# Onsager's bound, improved by the squares of the random-phase approximation: 6 electrons in 6 orbitals of carbonyl ylide with its C3–H7 bond stretched to 1.20 Å

Carbonyl ylide (C₂H₄O, SMILES C=[O+][CH2-], with its heavy atoms numbered from the left), with its C3–H7 bond stretched from 1.07 to 1.20 Å. Bond lengths in Å: C1–O, O–C3 1.29; C3–H6 1.08. We keep 6 electrons in 6 localized RHF/6-31G orbitals, and freeze the other 18. Filled in the mean field: 1 = σ(C3–H6), 2 = σ(C3–H7), 3 = p(C1) − p(C3). Empty: 4 = π*(C1–O–C3), 5 = σ*(C3–H7), 6 = σ*(C3–H6). The exchange integrals (pq|pq) listed below are rounded up, to keep the repulsion positive.

H = Σ h_pq E_pq + ½ Σ (pq|rs) (E_pq E_rs − δ_qr E_ps), where E_pq = a†_p↑ a_q↑ + a†_p↓ a_q↓. It is defined by these rounded integrals, in millihartree, with h_pq = h_qp and (pq|rs) = (qp|rs) = (rs|pq). Any others are zero.
h11 = −2836, h22 = −2678, h33 = −1896, h44 = −1778, h55 = −1934, h66 = −1899, h12 = −139, h15 = −17, h16 = −280, h25 = −320, h26 = −25, h34 = 466, h56 = −28
(11|11) = 698, (11|22) = 386, (11|33) = 339, (11|44) = 343, (11|55) = 393, (11|66) = 645, (22|22) = 654, (22|33) = 319, (22|44) = 324, (22|55) = 618, (22|66) = 390, (33|33) = 381, (33|44) = 385, (33|55) = 315, (33|66) = 330, (44|44) = 446, (44|55) = 324, (44|66) = 339, (55|55) = 631, (55|66) = 396, (66|66) = 647
(12|12) = 14, (13|13) = 24, (14|14) = 21, (15|15) = 20, (16|16) = 157, (23|23) = 23, (24|24) = 18, (25|25) = 161, (26|26) = 19, (34|34) = 138, (35|35) = 14, (36|36) = 14, (45|45) = 13, (46|46) = 14, (56|56) = 20
(11|12) = 9, (11|15) = −17, (11|16) = 11, (11|25) = 101, (11|26) = 31, (11|34) = −126, (11|56) = −2, (22|12) = 17, (22|15) = 32, (22|16) = 88, (22|25) = 13, (22|26) = −14, (22|34) = −129, (22|56) = −3, (33|12) = 8, (33|15) = −3, (33|16) = 59, (33|25) = 67, (33|34) = 2, (33|56) = −11, (44|12) = 6, (44|15) = −6, (44|16) = 65, (44|25) = 72, (44|26) = −4, (44|34) = −1, (44|56) = −17, (55|12) = 11, (55|15) = 26, (55|16) = 94, (55|25) = −9, (55|26) = −14, (55|34) = −125, (55|56) = −8, (66|12) = 4, (66|15) = −16, (66|16) = −11, (66|25) = 103, (66|26) = 25, (66|34) = −120, (66|56) = −7
(12|15) = 13, (12|16) = 15, (12|25) = 14, (12|26) = 11, (12|34) = −11, (12|56) = 10, (13|14) = −22, (13|23) = 13, (13|24) = −12, (13|35) = 8, (13|36) = 15, (13|45) = −8, (13|46) = −15, (14|23) = −12, (14|24) = 11, (14|35) = −8, (14|36) = −14, (14|45) = 8, (14|46) = 14, (15|16) = 5, (15|25) = −8, (15|26) = 9, (15|34) = −7, (15|56) = 15, (16|25) = 40, (16|26) = −11, (16|34) = −43, (16|56) = −15, (23|24) = −20, (23|35) = 15, (23|36) = 8, (23|45) = −14, (23|46) = −8, (24|35) = −14, (24|36) = −7, (24|45) = 13, (24|46) = 7, (25|26) = 4, (25|34) = −41, (25|56) = −13, (26|34) = −3, (26|56) = 15, (34|56) = 2, (35|36) = 5, (35|45) = −13, (35|46) = −5, (36|45) = −5, (36|46) = −13, (45|46) = 5

Proved bounds are rounded outwards, the gaps between them come from the printed numbers, and a number after “at most” is rounded up. Means, estimates and other approximate numbers below are rounded one at a time, so a list of them can miss its exact total in the last digit, and one that shows as zero may just be small. The bounds and gains that are used to compare choices come from unrounded coefficients, so a proof with rounded ones can differ from them. Choices that are combined are tuned again together, so their gains do not simply add.

The aim is to bound the lowest energy E of 6 electrons from below, by writing H as nonnegative operators plus a one-electron operator. Write E12 for E_pq with p = 1 and q = 2, n1 = E11, T12 = E12 + E21 and |A|² = A†A.

## The repulsion as a sum of squares

Measure the densities from their mean-field values: δn1 = n1 − 2, δn2 = n2 − 2, δn3 = n3 − 2, δn4 = n4, δn5 = n5 and δn6 = n6. Let X_pq be δn_p for p = q and T_pq for p < q, and W = ½ Σ (pq|rs) X_pq X_rs, summed over p ≤ q and r ≤ s. Then H − W = Σ h_pq E_pq + J − S. Here J is the mean field's Hartree potential less its Hartree energy, and S = ½ Σ (pr|rq) E_pq is the self-interaction:
J = −7642 + 2846 n1 + 2718 n2 + 2078 n3 + 2104 n4 + 2652 n5 + 2730 n6 + 68 T12 + 24 T15 + 316 T16 + 362 T25 + 34 T26 − 506 T34 − 32 T56
S = 467 n1 + 444.5 n2 + 297 n3 + 325 n4 + 429.5 n5 + 435.5 n6 + 15.5 T12 + 12 T15 + 27.5 T16 + 30 T25 + 14 T26 − 33.5 T34 + 2 T56

Completing the square in each X in turn (a Cholesky factorization) writes W as a sum of squares of Hermitian operators, whose weights are all positive: δn1 349, δn2 220, δn3 89, δn4 28, δn5 22, δn6 24, T12 6.2, T13 12, T14 0.42, T15 2.2, T16 34, T23 8.0, T24 0.29, T25 35, T26 1.2, T34 23, T35 0.96, T36 2.1, T45 0.45, T46 0.88, T56 0.64. Dropping W, as Onsager did, leaves
H ≥ −7642 − 457 n1 − 404.5 n2 − 115 n3 + n4 + 288.5 n5 + 395.5 n6 − 86.5 T12 − 5 T15 + 8.5 T16 + 12 T25 − 5 T26 − 6.5 T34 − 62 T56
A one-electron operator is least when the lowest eigenvectors of its matrix are filled with two electrons each. Its eigenvalues, rounded down, are −521.2, −340.7, −115.4, 1.3, 260.2 and 424.1, so E ≥ −7642 − 2·521.2 − 2·340.7 − 2·115.4 = −9596.6. Here and below, weights and slacks are shown rounded, but the weights' signs and the bounds on the eigenvalues were checked in exact arithmetic.

## A trial state

H is small enough to diagonalize numerically, so we use the ground state and its energy to choose a short trial state, allowing up to seven configurations and 26 determinants in all. For an upper bound, mix these configurations, where |2↑↓↑↓0⟩ means a†_1↑ a†_1↓ a†_2↑ a†_3↓ a†_4↑ a†_5↓ acting on the vacuum, and so on:
φ1 = |222000⟩
φ2 = |220200⟩
φ3 = |202020⟩
φ4 = |022002⟩
φ5 = |2↑↓↑↓0⟩ − |2↑↓↓↑0⟩ − |2↓↑↑↓0⟩ + |2↓↑↓↑0⟩
φ6 = |↑2↓↑0↓⟩ − |↑2↓↓0↑⟩ − |↓2↑↑0↓⟩ + |↓2↑↓0↑⟩
φ7 = |200220⟩
The determinant |222000⟩ has the energy −2·2836 − 2·2678 − 2·1896 + 698 + 654 + 381 + 4·386 + 4·339 + 4·319 − 2·14 − 2·24 − 2·23 = −9033. By the Slater–Condon rules, the lower triangle of ⟨φi|H + 9033|φj⟩ is
φ1: 0
φ2: 138, 353
φ3: 161, 0, 1483
φ4: 157, 0, 0, 1813
φ5: 110, 26, 26, 0, 3086
φ6: 114, 26, 0, 26, 40, 3760
φ7: 0, 161, 138, 0, 110, 0, 1844
Take ψ = 100 φ1 − 33 φ2 − 11 φ3 − 8 φ4 − 3 φ5 − 2 φ6 + 4 φ7. Then ⟨ψ|H + 9033|ψ⟩ = −921270 and ⟨ψ|ψ⟩ = 11342, so E ≤ −9033 − 921270/11342 ≤ −9114.2.

## Where the slack is

Dropping W treats every X as if it could stay at zero. But in |222000⟩ a transition density T_ia, from an orbital i to an emptier orbital a, has ⟨T_ia²⟩ = n_i − n_a, so the loss should be near ½ Σ (n_i − n_a)(ia|ia) = 21 + 20 + 157 + 18 + 161 + 19 + 138 + 14 + 14 = 562. The bounds are in fact about 482.4 apart, of which ⟨W⟩ in ψ is 427.9, and 54.5 is the one-electron operator's mean in ψ above its minimum.

## Squares that nearly vanish on the ground state

The de-excitation E_ia gives zero on the mean-field state, so a square built around it wastes little. With a little T_ia added, w E_ia + c T_ia = (w + c) E_ia + c E_ai has the form of an annihilation operator of the random-phase approximation. For any C = Σ c_pq X_pq and w > 0,
|w E_ia + C|²/w = w E_ai E_ia + ½ (T_ia C + C T_ia) + C²/w + ½ [E_ai − E_ia, C].
The two middle terms come out of W. The commutator is a one-electron operator, by [E_pq, E_rs] = δ_qr E_ps − δ_ps E_rq. The first term has to be paid for by the gap between the two orbitals' levels, which are the coefficients of n_i and n_a in the bound on H above. The operator E_ai E_ia is at most 2, and vanishes if a is empty or i is full, so for any split w = u + v with u, v ≥ 0,
2u (2 − n_i) + 2v n_a − w E_ai E_ia ≥ 0.
Subtracting this from H raises level i by 2u and lowers level a by 2v. For an estimate take C = c T_ia alone. It uses up the term ½ K T_ia² of W, where K = (ia|ia), when c + c²/w = K/2, and its commutator c (n_a − n_i) then gains c for each electron that i has more than a. The levels meet when 2w + 2c reaches their gap Δ, which gives c = KΔ/(2K + 2Δ).

| excitation i → a | K | Δ | c | w | estimated gain |
| --- | --- | --- | --- | --- | --- |
| 1 → 4 | 21 | 458 | 10 | 219 | 20 |
| 1 → 5 | 20 | 745.5 | 9.7 | 363 | 19 |
| 1 → 6 | 157 | 852.5 | 66.3 | 360 | 133 |
| 2 → 4 | 18 | 405.5 | 8.6 | 194 | 17 |
| 2 → 5 | 161 | 693 | 65.3 | 281 | 131 |
| 2 → 6 | 19 | 800 | 9.3 | 391 | 19 |
| 3 → 4 | 138 | 116 | 31.51 | 26 | 63 |
| 3 → 5 | 14 | 403.5 | 7 | 195 | 14 |
| 3 → 6 | 14 | 510.5 | 7 | 248 | 14 |

Excitations that share an orbital have to share its distance from the Fermi level, so begin with the best set that share none, leaving out any that gains under a tenth as much as the largest. That is 1 → 6, 2 → 5 and 3 → 4, for an estimated gain of 327. Once T_ia² is used up, W can stay positive only if its other terms with T_ia go too. So each further X_pq enters C with about (ia|pq)/(1 + 2c/w), less whatever any other squares already take of that coupling. Since all the levels have to fit around one Fermi level, we take w and its split into u and v from a numerical optimization of every coefficient, and then tune them to suit this rule for C.

For 1 → 6 take u = 100 and v = 160:
400 − 200 n1 + 320 n6 − 260 E61E16 ≥ 0
|260 E16 + C16|²/260 ≥ 0, with C16 = 62.5 T16 − 0.9 δn1 + 55.3 δn2 + 37.4 δn3 + 41.1 δn4 + 60.5 δn5 − 15.8 δn6 + 9.3 T12 + 3.5 T15 + 14.1 T25 − 7.8 T26 − 22.8 T34 − 9.6 T56
½ [E61 − E16, C16] = −62.5 n1 + 62.5 n6 + 3.9 T12 + 4.8 T15 + 7.45 T16 + 4.65 T26 + 1.75 T56

For 2 → 5 take u = 110 and v = 110:
440 − 220 n2 + 220 n5 − 220 E52E25 ≥ 0
|220 E25 + C25|²/220 ≥ 0, with C25 = 62 T25 + 60.8 δn1 + 0.5 δn2 + 40.8 δn3 + 43.6 δn4 − 13.8 δn5 + 63.3 δn6 + 8 T12 − 5.6 T15 + 12 T16 + 3 T26 − 19.9 T34 − 7.7 T56
½ [E52 − E25, C25] = −62 n2 + 62 n5 + 2.8 T12 + 4 T15 + 7.15 T25 + 3.85 T26 + 1.5 T56

For 3 → 4 take u = 14 and v = 9:
56 − 28 n3 + 18 n4 − 23 E43E34 ≥ 0
|23 E34 + C34|²/23 ≥ 0, with C34 = 28.8 T34 − 32.8 δn1 − 33.9 δn2 + 4.5 δn3 + 4 δn4 − 33.3 δn5 − 31.7 δn6 − 2.3 T12 − 2.1 T15 − 2 T16 − 2.1 T25 − 1.1 T26 − 0.3 T56
½ [E43 − E34, C34] = −28.8 n3 + 28.8 n4 + 0.25 T34

Subtract all these nonnegative operators from H. An exact Cholesky factorization confirms that what remains of W is still a sum of squares. Its terms in the T_ia² are roughly
11 T14² + 9.6 T15² + 0.15 T16² + 9.0 T24² + 0.071 T25² + 9.2 T26² + 0.34 T34² + 7.0 T35² + 7.0 T36²
Dropping it leaves
H ≥ −8538 − 194.5 n1 − 122.5 n2 − 58.2 n3 − 45.8 n4 + 6.5 n5 + 13 n6 − 93.2 T12 − 13.8 T15 + 1.05 T16 + 4.85 T25 − 13.5 T26 − 6.75 T34 − 65.25 T56
Its eigenvalues, rounded down, are −259.1, −61.2, −60.7, −55, −42.9 and 77.1, so E ≥ −8538 − 2·259.1 − 2·61.2 − 2·60.7 = −9300.

The lower bound is at most 185.8 below the upper bound. Evaluating each nonnegative part in ψ shows where that slack lies.

| part | slack |
| --- | --- |
| the bound on E61E16 | 3.5 |
| the square for 1 → 6 | 14.7 |
| the bound on E52E25 | 6.4 |
| the square for 2 → 5 | 10.2 |
| the bound on E43E34 | 4.6 |
| the square for 3 → 4 | 11.7 |
| what remains of W | 114.4 |
| the one-electron part | 20.2 |
| rounding of the total and of the rows above | 0.1 |

## What to add next

- A square for another excitation takes its exchange integral out of W, but competes for the same gaps.
- The bound on E_ai E_ia is loose when both electrons have moved from i to a. Squares of pair operators can put that slack to use. A plain square leaves a loss of K − 2c = K²/(K + Δ), which is roughly twice the pair's true correlation energy, so they should win back about half of that.
- Any sum q of the δn is an integer, so q(q + 1) ≥ 0 and q(q − 1) ≥ 0. Subtracting a multiple of the first spends some of W to lower those orbitals' levels, and of the second to raise them, which can leave more room for u and v.
- A leftover term in T_ia lets the one-electron part mix i and a without paying any repulsion. Centring the squares on another density adds that density's potential, which can cancel the term.

With every coefficient optimized numerically, the inequalities used so far would give about −9295.6. The table has a selection of candidates. Of the other excitations, we try only the five with the largest estimated gains. The last column is how much each candidate would add to that, optimized in the same way (computed, not proved).

| candidate | evidence | gain |
| --- | --- | --- |
| a square for 1 → 4 | what remains of W's T14² term is 19 in ψ, and level 4 is now 149 above level 1 | 18.8 |
| a square for 1 → 5 | what remains of W's T15² term is 19 in ψ, and level 5 is now 201 above level 1 | 13.2 |
| a square for 2 → 4 | what remains of W's T24² term is 16 in ψ, and level 4 is now 77 above level 2 | 15.0 |
| a square for 2 → 6 | what remains of W's T26² term is 18 in ψ, and level 6 is now 136 above level 2 | 9.8 |
| a square for 3 → 6 | what remains of W's T36² term is 13 in ψ, and level 6 is now 71 above level 3 | 2.6 |
| pair squares for 1 → 6 | ½ K²/(K + Δ) ≈ 12.2 | 10.9 |
| pair squares for 2 → 5 | ½ K²/(K + Δ) ≈ 15.2 | 12.6 |
| pair squares for 3 → 4 | ½ K²/(K + Δ) ≈ 37.5 | 11.3 |
| a downward shift of levels 3 and 4 | now at −58 and −46 | 0.0 |
| an upward shift of levels 3 and 4 | now at −58 and −46 | 0.0 |
| new centres | T34 has the coefficient −7, and level 4 is now 12 above level 3 | 11.3 |

Go through the best candidates in order of gain, keeping each that still adds enough to those already kept, up to three now and two more in a second and last round. What counts as enough is set afresh in each round, from its best gain and the distance to the upper bound. Take a square for 1 → 4, a square for 1 → 5 and pair squares for 2 → 5, for a bound of about −9253.8. We also tried a square for 2 → 4 on top of the first, but the gain was only 5.3.

After that the others would add: a square for 2 → 4, 8.0; a square for 2 → 6, 16.3; a square for 3 → 6, 4.7; pair squares for 1 → 6, 12.6; pair squares for 3 → 4, 10.0; a downward shift of levels 3 and 4, 0.0; an upward shift of levels 3 and 4, 0.0; new centres, 7.4.

Take a square for 2 → 6 as well, for a bound of about −9237.5.

## The improved proof

Start again from Onsager's form of H, with new weights and with operators D in place of the C. The weights are found as before, and the D follow the same rule as the C. With that rule and the rounding, the proof can fall short of the optimized bound.

With the pair operator P_p = a_p↓ a_p↑, the bound on E_ai E_ia still holds after subtracting 2u |P_i†|² + 2v |P_a|². Put in their place 2u |P_i† + t P_a†|² + 2v |P_a + t P_i|², which nearly vanish if −t is near the amplitude for moving the pair from i to a. Since 2 (P_a†P_i + P_i†P_a) = T_ia² − 2 E_ai E_ia + n_a − n_i, 2|P_i|² ≤ n_i and 2|P_a†|² ≤ 2 − n_a, that gives
2u (2 − n_i) + 2v n_a + ½ s (T_ia² + n_a − n_i) + u t² (2 − n_a) + v t² n_i − w E_ai E_ia ≥ 0,
where s = 2 (u + v) t and w = u + v + s. We round u t² and v t² up.

For 1 → 6 take u = 75 and v = 140:
300 − 150 n1 + 280 n6 − 215 E61E16 ≥ 0
|215 E16 + D16|²/215 ≥ 0, with D16 = 60.4 T16 − 1.2 δn1 + 51.3 δn2 + 34.9 δn3 + 38.3 δn4 + 56.6 δn5 − 15.6 δn6 + 8.8 T12 + 3.3 T15 + 13 T25 − 6.5 T26 − 20.7 T34 − 8.7 T56
½ [E61 − E16, D16] = −60.4 n1 + 60.4 n6 + 3.25 T12 + 4.35 T15 + 7.2 T16 + 4.4 T26 + 1.65 T56

For 2 → 5 take u = 82, v = 95 and s = 55, so that t ≈ 0.16:
332 − 189.2 n2 + 215.5 n5 + 27.5 T25² − 232 E52E25 ≥ 0
|232 E25 + D25|²/232 ≥ 0, with D25 = 43.7 T25 + 68 δn1 + δn2 + 46.3 δn3 + 49.5 δn4 − 15.6 δn5 + 71 δn6 + 9.2 T12 − 5.8 T15 + 14 T16 + 3 T26 − 22.2 T34 − 8.6 T56
½ [E52 − E25, D25] = −43.7 n2 + 43.7 n5 + 2.9 T12 + 4.6 T15 + 8.3 T25 + 4.3 T26 + 1.5 T56

For 3 → 4 take u = 13 and v = 11:
52 − 26 n3 + 22 n4 − 24 E43E34 ≥ 0
|24 E34 + D34|²/24 ≥ 0, with D34 = 29.1 T34 − 33.1 δn1 − 34.2 δn2 + 5.1 δn3 + 4.5 δn4 − 33.8 δn5 − 32 δn6 − 1.8 T12 − 1.5 T15 − 2.3 T16 − 2.3 T25 − 0.6 T26
½ [E43 − E34, D34] = −29.1 n3 + 29.1 n4 + 0.3 T34

For 1 → 4 take u = 24 and v = 0:
96 − 48 n1 − 24 E41E14 ≥ 0
|24 E14 + D14|²/24 ≥ 0, with D14 = 7.8 T14 − 13.3 T13 − 7.2 T23 + 6.6 T24 − 4.8 T35 − 8.4 T36 + 4.8 T45 + 8.4 T46
½ [E41 − E14, D14] = −7.8 n1 + 7.8 n4 − 3.3 T12 − 2.4 T15 − 4.2 T16 − 6.65 T34

For 1 → 5 take u = 9 and v = 9:
36 − 18 n1 + 18 n5 − 18 E51E15 ≥ 0
|18 E15 + D15|²/18 ≥ 0, with D15 = 6.6 T15 − 13 δn1 + 16.5 δn2 − 0.8 δn3 − 2.1 δn4 + 12.3 δn5 − 11.3 δn6 + 6.5 T12 + 0.3 T16 − 0.5 T25 + 2.1 T26 − 1.1 T34 + 7.3 T56
½ [E51 − E15, D15] = −6.6 n1 + 6.6 n5 + 0.25 T12 − 12.65 T15 − 3.65 T16 + 3.25 T25 + 0.15 T56

For 2 → 6 take u = 15 and v = 18:
60 − 30 n2 + 36 n6 − 33 E62E26 ≥ 0
|33 E26 + D26|²/33 ≥ 0, with D26 = 7.3 T26 + 21.1 δn1 − 11.5 δn2 + 0.9 δn3 − 1.5 δn4 − 10.3 δn5 + 16 δn6 + 6.7 T12 + 3.9 T15 − T16 + 0.4 T25 − 0.9 T34 + 9 T56
½ [E62 − E26, D26] = −7.3 n2 + 7.3 n6 + 0.5 T12 + 3.35 T16 − 4.5 T25 − 13.75 T26 + 0.2 T56

Subtract all these nonnegative operators from H. An exact Cholesky factorization confirms that what remains of W is still a sum of squares. Its terms in the T_ia² are roughly
0.17 T14² + 0.23 T15² + 0.031 T16² + 7.2 T24² + 0.043 T25² + 0.090 T26² + 0.41 T34² + 6.0 T35² + 4.1 T36²
Dropping it leaves
H ≥ −8518 − 166.2 n1 − 134.3 n2 − 59.9 n3 − 57.9 n4 + 4.7 n5 + 11.8 n6 − 90.1 T12 + 1.1 T15 + 5.8 T16 + 4.95 T25 + 0.05 T26 − 0.15 T34 − 65.5 T56
Its eigenvalues, rounded down, are −242, −60, −59, −57.9, −57.2 and 74, so E ≥ −8518 − 2·242 − 2·60 − 2·59 = −9240.

The lower bound is at most 125.8 below the upper bound. Evaluating each nonnegative part in ψ shows where that slack lies.

| part | slack |
| --- | --- |
| the bound on E61E16 | 2.9 |
| the square for 1 → 6 | 18.1 |
| the bound on E52E25 | 1.7 |
| the square for 2 → 5 | 3.7 |
| the bound on E43E34 | 4.8 |
| the square for 3 → 4 | 10.8 |
| the bound on E41E14 | 0.6 |
| the square for 1 → 4 | 15.6 |
| the bound on E51E15 | 0.7 |
| the square for 1 → 5 | 5.6 |
| the bound on E62E26 | 1.3 |
| the square for 2 → 6 | 4.4 |
| what remains of W | 47.9 |
| the one-electron part | 7.7 |

## Result

So −9240.0 ≤ E ≤ −9114.2 is proved for this Hamiltonian. The window is 125.8 millihartree wide, against the 81.2 by which the upper bound lies below the mean-field determinant. Diagonalizing in floating point gives E ≈ −9120.5, which isn't part of the proof.

# The same method for 6 electrons in 6 orbitals of carbonyl ylide with its C3–H7 bond stretched to 1.70 Å

Carbonyl ylide (C₂H₄O, SMILES C=[O+][CH2-], with its heavy atoms numbered from the left), with its C3–H7 bond stretched from 1.07 to 1.70 Å. Bond lengths in Å: C1–O, O–C3 1.29; C3–H6 1.08. We keep 6 electrons in 6 localized RHF/6-31G orbitals, and freeze the other 18. Filled in the mean field: 1 = σ(C3–H6), 2 = σ(C3–H7), 3 = p(C1) − p(C3). Empty: 4 = π*(C1–O–C3), 5 = σ*(C3–H7), 6 = σ*(C3–H6).

H = Σ h_pq E_pq + ½ Σ (pq|rs) (E_pq E_rs − δ_qr E_ps), where E_pq = a†_p↑ a_q↑ + a†_p↓ a_q↓. It is defined by these rounded integrals, in millihartree, with h_pq = h_qp and (pq|rs) = (qp|rs) = (rs|pq). Any others are zero.
h11 = −2796, h22 = −2244, h33 = −1838, h44 = −1726, h55 = −1937, h66 = −1822, h12 = −104, h15 = −9, h16 = −251, h25 = −367, h26 = −23, h34 = 429, h56 = −24
(11|11) = 696, (11|22) = 350, (11|33) = 341, (11|44) = 346, (11|55) = 366, (11|66) = 643, (22|22) = 523, (22|33) = 283, (22|44) = 289, (22|55) = 522, (22|66) = 344, (33|33) = 383, (33|44) = 386, (33|55) = 292, (33|66) = 328, (44|44) = 446, (44|55) = 304, (44|66) = 337, (55|55) = 558, (55|66) = 361, (66|66) = 646
(12|12) = 17, (13|13) = 27, (14|14) = 24, (15|15) = 21, (16|16) = 153, (23|23) = 17, (24|24) = 13, (25|25) = 166, (26|26) = 18, (34|34) = 139, (35|35) = 13, (36|36) = 14, (45|45) = 12, (46|46) = 13, (56|56) = 19
(11|12) = −10, (11|15) = −25, (11|16) = 21, (11|25) = 115, (11|26) = 36, (11|34) = −130, (11|56) = −4, (22|12) = 28, (22|15) = 31, (22|16) = 67, (22|25) = 11, (22|26) = −18, (22|34) = −106, (22|56) = −3, (33|12) = 8, (33|15) = −2, (33|16) = 58, (33|25) = 79, (33|26) = −1, (33|34) = 4, (33|56) = −15, (44|12) = 7, (44|15) = −4, (44|16) = 64, (44|25) = 84, (44|26) = −5, (44|34) = −3, (44|56) = −21, (55|12) = 23, (55|15) = 27, (55|16) = 80, (55|26) = −20, (55|34) = −111, (55|56) = −9, (66|12) = −14, (66|15) = −24, (66|16) = −13, (66|25) = 113, (66|26) = 33, (66|34) = −120, (66|56) = −7
(12|15) = 17, (12|16) = 23, (12|25) = 14, (12|26) = 3, (12|34) = −12, (12|56) = 7, (13|14) = −25, (13|23) = 12, (13|24) = −11, (13|35) = 9, (13|36) = 16, (13|45) = −9, (13|46) = −16, (14|23) = −11, (14|24) = 10, (14|35) = −8, (14|36) = −16, (14|45) = 8, (14|46) = 16, (15|16) = 10, (15|26) = 4, (15|34) = −8, (15|56) = 11, (16|25) = 40, (16|26) = −20, (16|34) = −44, (16|56) = −19, (23|24) = −14, (23|35) = 13, (23|36) = 6, (23|45) = −13, (23|46) = −6, (24|35) = −12, (24|36) = −6, (24|45) = 12, (24|46) = 6, (25|26) = 5, (25|34) = −46, (25|56) = −18, (26|34) = −2, (26|56) = 14, (34|56) = 4, (35|36) = 5, (35|45) = −12, (35|46) = −5, (36|45) = −4, (36|46) = −13, (45|46) = 4

The aim is to bound the lowest energy E of 6 electrons from below, by writing H as nonnegative operators plus a one-electron operator.

## The repulsion as a sum of squares

Measure the densities from their mean-field values: δn1 = n1 − 2, δn2 = n2 − 2, δn3 = n3 − 2, δn4 = n4, δn5 = n5 and δn6 = n6. Then H − W = Σ h_pq E_pq + J − S.
J = −7100 + 2774 n1 + 2312 n2 + 2014 n3 + 2042 n4 + 2360 n5 + 2630 n6 + 52 T12 + 8 T15 + 292 T16 + 410 T25 + 34 T26 − 464 T34 − 44 T56
S = 469 n1 + 377 n2 + 296.5 n3 + 323.5 n4 + 394.5 n5 + 431.5 n6 + 10 T12 + 7 T15 + 27 T16 + 33.5 T25 + 16 T26 − 31.5 T34 + 4 T56

Completing the square in each X in turn (a Cholesky factorization) writes W as a sum of squares of Hermitian operators, whose weights are all positive: δn1 348, δn2 173, δn3 90, δn4 28, δn5 18, δn6 25, T12 6.2, T13 14, T14 0.43, T15 1.4, T16 24, T23 5.8, T24 0.70, T25 36, T26 1.1, T34 23, T35 0.91, T36 1.3, T45 0.11, T46 0.087, T56 0.65. Dropping W, as Onsager did, leaves
H ≥ −7100 − 491 n1 − 309 n2 − 120.5 n3 − 7.5 n4 + 28.5 n5 + 376.5 n6 − 62 T12 − 8 T15 + 14 T16 + 9.5 T25 − 5 T26 − 3.5 T34 − 72 T56
Its eigenvalues, rounded down, are −510.4, −290.4, −120.7, −7.4, 14.4 and 391.1, so E ≥ −7100 − 2·510.4 − 2·290.4 − 2·120.7 = −8943.

## A trial state

H is small enough to diagonalize numerically, so we use the ground state and its energy to choose a short trial state, allowing up to seven configurations and 26 determinants in all. For an upper bound, mix these configurations, where |2↑↓↑↓0⟩ means a†_1↑ a†_1↓ a†_2↑ a†_3↓ a†_4↑ a†_5↓ acting on the vacuum, and so on:
φ1 = |222000⟩
φ2 = |220200⟩
φ3 = |202020⟩
φ4 = |022002⟩
φ5 = |200220⟩
φ6 = |2↑↓↑↓0⟩ − |2↑↓↓↑0⟩ − |2↓↑↑↓0⟩ + |2↓↑↓↑0⟩
φ7 = |↑2↓↑0↓⟩ − |↑2↓↓0↑⟩ − |↓2↑↑0↓⟩ + |↓2↑↓0↑⟩
The determinant |222000⟩ has the energy −2·2796 − 2·2244 − 2·1838 + 696 + 523 + 383 + 4·350 + 4·341 + 4·283 − 2·17 − 2·27 − 2·17 = −8380. By the Slater–Condon rules, the lower triangle of ⟨φi|H + 8380|φj⟩ is
φ1: 0
φ2: 139, 345
φ3: 166, 0, 749
φ4: 153, 0, 0, 1846
φ5: 0, 166, 139, 0, 1112
φ6: 116, 40, 40, 0, 116, 1582
φ7: 120, 24, 0, 24, 0, 52, 3824
Take ψ = 100 φ1 − 33 φ2 − 20 φ3 − 8 φ4 + 7 φ5 − 5 φ6 − 3 φ7. Then ⟨ψ|H + 8380|ψ⟩ = −1187365 and ⟨ψ|ψ⟩ = 11738, so E ≤ −8380 − 1187365/11738 ≤ −8481.1.

## Where the slack is

Dropping W treats every X as if it could stay at zero. But in |222000⟩ a transition density T_ia, from an orbital i to an emptier orbital a, has ⟨T_ia²⟩ = n_i − n_a, so the loss should be near ½ Σ (n_i − n_a)(ia|ia) = 24 + 21 + 153 + 13 + 166 + 18 + 139 + 13 + 14 = 561. The bounds are in fact about 461.9 apart, of which ⟨W⟩ in ψ is 395.8, and 66.0 is the one-electron operator's mean in ψ above its minimum. Rounding accounts for the remaining 0.1.

## Squares that nearly vanish on the ground state

| excitation i → a | K | Δ | c | w | estimated gain |
| --- | --- | --- | --- | --- | --- |
| 1 → 4 | 24 | 483.5 | 11.4 | 230 | 23 |
| 1 → 5 | 21 | 519.5 | 10 | 250 | 20 |
| 1 → 6 | 153 | 867.5 | 65 | 369 | 130 |
| 2 → 4 | 13 | 301.5 | 6 | 145 | 12 |
| 2 → 5 | 166 | 337.5 | 55.6 | 113 | 111 |
| 2 → 6 | 18 | 685.5 | 9 | 334 | 18 |
| 3 → 4 | 139 | 113 | 31.2 | 25 | 62 |
| 3 → 5 | 13 | 149 | 6 | 69 | 12 |
| 3 → 6 | 14 | 497 | 7 | 242 | 14 |

Excitations that share an orbital have to share its distance from the Fermi level, so begin with the best set that share none, leaving out any that gains under a tenth as much as the largest. That is 1 → 6, 2 → 5 and 3 → 4, for an estimated gain of 303. Once T_ia² is used up, W can stay positive only if its other terms with T_ia go too. So each further X_pq enters C with about (ia|pq)/(1 + 2c/w), less whatever any other squares already take of that coupling.

For 1 → 6 take u = 83 and v = 140:
332 − 166 n1 + 280 n6 − 223 E61E16 ≥ 0
|223 E16 + C16|²/223 ≥ 0, with C16 = 59.3 T16 + 5 δn1 + 40 δn2 + 35 δn3 + 39 δn4 + 49 δn5 − 17 δn6 + 14 T12 + 6 T15 + 16.8 T25 − 13 T26 − 22.1 T34 − 12 T56
½ [E61 − E16, C16] = −59.3 n1 + 59.3 n6 + 6.5 T12 + 6 T15 + 11 T16 + 7 T26 + 3 T56

For 2 → 5 take u = 76 and v = 4:
304 − 152 n2 + 8 n5 − 80 E52E25 ≥ 0
|80 E25 + C25|²/80 ≥ 0, with C25 = 49.7 T25 + 46 δn1 − 2 δn2 + 34 δn3 + 35 δn4 − 8 δn5 + 47 δn6 + 5 T12 − T15 + 6 T16 + 3 T26 − 13.1 T34 − 7 T56
½ [E52 − E25, C25] = −49.7 n2 + 49.7 n5 + 0.5 T12 + 2.5 T15 + 3 T25 + 3.5 T26 + 1.5 T56

For 3 → 4 take u = 4 and v = 19:
16 − 8 n3 + 38 n4 − 23 E43E34 ≥ 0
|23 E34 + C34|²/23 ≥ 0, with C34 = 28.7 T34 − 32 δn1 − 28 δn2 + 6 δn3 + 5 δn4 − 30 δn5 − 31 δn6 − 2 T12 − 2 T15 − 2.3 T16 − 3.8 T25 − T26
½ [E43 − E34, C34] = −28.7 n3 + 28.7 n4 + 0.5 T34

Subtract all these nonnegative operators from H. An exact Cholesky factorization confirms that what remains of W is still a sum of squares. Its terms in the T_ia² are roughly
12 T14² + 10 T15² + 0.75 T16² + 6.5 T24² + 0.53 T25² + 8.1 T26² + 0.65 T34² + 6.5 T35² + 7.0 T36²
Dropping it leaves
H ≥ −7752 − 265.7 n1 − 107.3 n2 − 83.8 n3 − 74.2 n4 − 29.2 n5 + 37.2 n6 − 69 T12 − 16.5 T15 + 3 T16 + 6.5 T25 − 15.5 T26 − 4 T34 − 76.5 T56
Its eigenvalues, rounded down, are −292.4, −85.3, −84.1, −78.4, −72.8 and 89.6, so E ≥ −7752 − 2·292.4 − 2·85.3 − 2·84.1 = −8675.6.

The lower bound is at most 194.5 below the upper bound.

| part | slack |
| --- | --- |
| the bound on E61E16 | 3.5 |
| the square for 1 → 6 | 18.5 |
| the bound on E52E25 | 7.1 |
| the square for 2 → 5 | 14.9 |
| the bound on E43E34 | 4.9 |
| the square for 3 → 4 | 11.6 |
| what remains of W | 111.2 |
| the one-electron part | 22.8 |

## What to add next

With every coefficient optimized numerically, the inequalities used so far would give about −8669.7. The table has a selection of candidates. Of the other excitations, we try only the five with the largest estimated gains. The last column is how much each candidate would add to that, optimized in the same way (computed, not proved).

| candidate | evidence | gain |
| --- | --- | --- |
| a square for 1 → 4 | what remains of W's T14² term is 21 in ψ, and level 4 is now 192 above level 1 | 16.0 |
| a square for 1 → 5 | what remains of W's T15² term is 19 in ψ, and level 5 is now 237 above level 1 | 14.4 |
| a square for 2 → 4 | what remains of W's T24² term is 11 in ψ, and level 4 is now 33 above level 2 | 5.7 |
| a square for 2 → 6 | what remains of W's T26² term is 15 in ψ, and level 6 is now 145 above level 2 | 4.8 |
| a square for 3 → 6 | what remains of W's T36² term is 12 in ψ, and level 6 is now 121 above level 3 | 2.4 |
| pair squares for 1 → 6 | ½ K²/(K + Δ) ≈ 11.5 | 11.0 |
| pair squares for 2 → 5 | ½ K²/(K + Δ) ≈ 27.4 | 15.7 |
| pair squares for 3 → 4 | ½ K²/(K + Δ) ≈ 38.3 | 10.8 |
| a downward shift of levels 3 and 4 | now at −84 and −74 | 0.0 |
| an upward shift of levels 3 and 4 | now at −84 and −74 | 0.0 |
| new centres | T26 has the coefficient −16, and level 6 is now 145 above level 2 | 9.6 |

Take a square for 1 → 4, pair squares for 2 → 5 and a square for 1 → 5, for a bound of about −8626.8.

After that the others would add: a square for 2 → 4, 3.1; a square for 2 → 6, 13.4; a square for 3 → 6, 5.6; pair squares for 1 → 6, 12.5; pair squares for 3 → 4, 9.9; a downward shift of levels 3 and 4, 0.0; an upward shift of levels 3 and 4, 0.0; new centres, 8.2. None of these is much more than a tenth of the distance to the upper bound, so stop there.

## The improved proof

Start again from Onsager's form of H, with new weights and with operators D in place of the C.

For 1 → 6 take u = 104 and v = 90:
416 − 208 n1 + 180 n6 − 194 E61E16 ≥ 0
|194 E16 + D16|²/194 ≥ 0, with D16 = 58 T16 + 3.7 δn1 + 38 δn2 + 33.2 δn3 + 36.5 δn4 + 46.7 δn5 − 17.4 δn6 + 13.3 T12 + 5.8 T15 + 15.1 T25 − 13.1 T26 − 20.5 T34 − 11.2 T56
½ [E61 − E16, D16] = −58 n1 + 58 n6 + 6.55 T12 + 5.6 T15 + 10.55 T16 + 6.65 T26 + 2.9 T56

For 2 → 5 take u = 61, v = 8 and s = 38, so that t ≈ 0.28:
253.4 − 140.3 n2 + 30.3 n5 + 19 T25² − 107 E52E25 ≥ 0
|107 E25 + D25|²/107 ≥ 0, with D25 = 44 T25 + 57.1 δn1 − 1.9 δn2 + 41.6 δn3 + 43.8 δn4 − 8.9 δn5 + 58.1 δn6 + 6.3 T12 − 0.7 T15 + 8.3 T16 + 3.7 T26 − 16.6 T34 − 8.9 T56
½ [E52 − E25, D25] = −44 n2 + 44 n5 + 0.35 T12 + 3.15 T15 + 3.5 T25 + 4.45 T26 + 1.85 T56

For 3 → 4 take u = 5 and v = 18:
20 − 10 n3 + 36 n4 − 23 E43E34 ≥ 0
|23 E34 + D34|²/23 ≥ 0, with D34 = 28.7 T34 − 32.3 δn1 − 27.8 δn2 + 6.8 δn3 + 5.2 δn4 − 29.4 δn5 − 30.6 δn6 − 1.8 T12 − 1.6 T15 − 2.4 T16 − 3.6 T25 − T26 − 0.1 T56
½ [E43 − E34, D34] = −28.7 n3 + 28.7 n4 + 0.8 T34

For 1 → 4 take u = 10 and v = 0:
40 − 20 n1 − 10 E41E14 ≥ 0
|10 E14 + D14|²/10 ≥ 0, with D14 = 7 T14 − 10.4 T13 − 4.6 T23 + 4.2 T24 − 3.3 T35 − 6.6 T36 + 3.3 T45 + 6.6 T46
½ [E41 − E14, D14] = −7 n1 + 7 n4 − 2.1 T12 − 1.65 T15 − 3.3 T16 − 5.2 T34

For 1 → 5 take u = 7 and v = 0:
28 − 14 n1 − 7 E51E15 ≥ 0
|7 E15 + D15|²/7 ≥ 0, with D15 = 5.6 T15 − 11.1 δn1 + 9.5 δn2 − 0.9 δn3 − 1.9 δn4 + 7.6 δn5 − 10.1 δn6 + 6.1 T12 + 0.2 T16 + 1.8 T26 − 0.5 T34 + 4.4 T56
½ [E51 − E15, D15] = −5.6 n1 + 5.6 n5 − 9.35 T15 − 2.2 T16 + 3.05 T25 + 0.1 T56

Subtract all these nonnegative operators from H. An exact Cholesky factorization confirms that what remains of W is still a sum of squares. Its terms in the T_ia² are roughly
0.10 T14² + 0.13 T15² + 0.26 T16² + 4.7 T24² + 0.17 T25² + 7.5 T26² + 0.21 T34² + 5.4 T35² + 2.6 T36²
Dropping it leaves
H ≥ −7857.4 − 178.4 n1 − 124.7 n2 − 81.8 n3 − 79.2 n4 − 51.4 n5 + 138.5 n6 − 66.8 T12 − 5.75 T15 + 8.95 T16 + 2.95 T25 − 16.1 T26 + 0.9 T34 − 76.85 T56
Its eigenvalues, rounded down, are −223.7, −82.1, −81.3, −79, −78.3 and 167.1, so E ≥ −7857.4 − 2·223.7 − 2·82.1 − 2·81.3 = −8631.6.

The lower bound is at most 150.5 below the upper bound.

| part | slack |
| --- | --- |
| the bound on E61E16 | 3.0 |
| the square for 1 → 6 | 21.3 |
| the bound on E52E25 | 2.1 |
| the square for 2 → 5 | 5.4 |
| the bound on E43E34 | 4.9 |
| the square for 3 → 4 | 11.5 |
| the bound on E41E14 | 0.3 |
| the square for 1 → 4 | 22.0 |
| the bound on E51E15 | 0.2 |
| the square for 1 → 5 | 10.3 |
| what remains of W | 53.9 |
| the one-electron part | 15.6 |

## Result

So −8631.6 ≤ E ≤ −8481.1 is proved for this Hamiltonian. The window is 150.5 millihartree wide, against the 101.1 by which the upper bound lies below the mean-field determinant. Diagonalizing in floating point gives E ≈ −8489.4, which isn't part of the proof.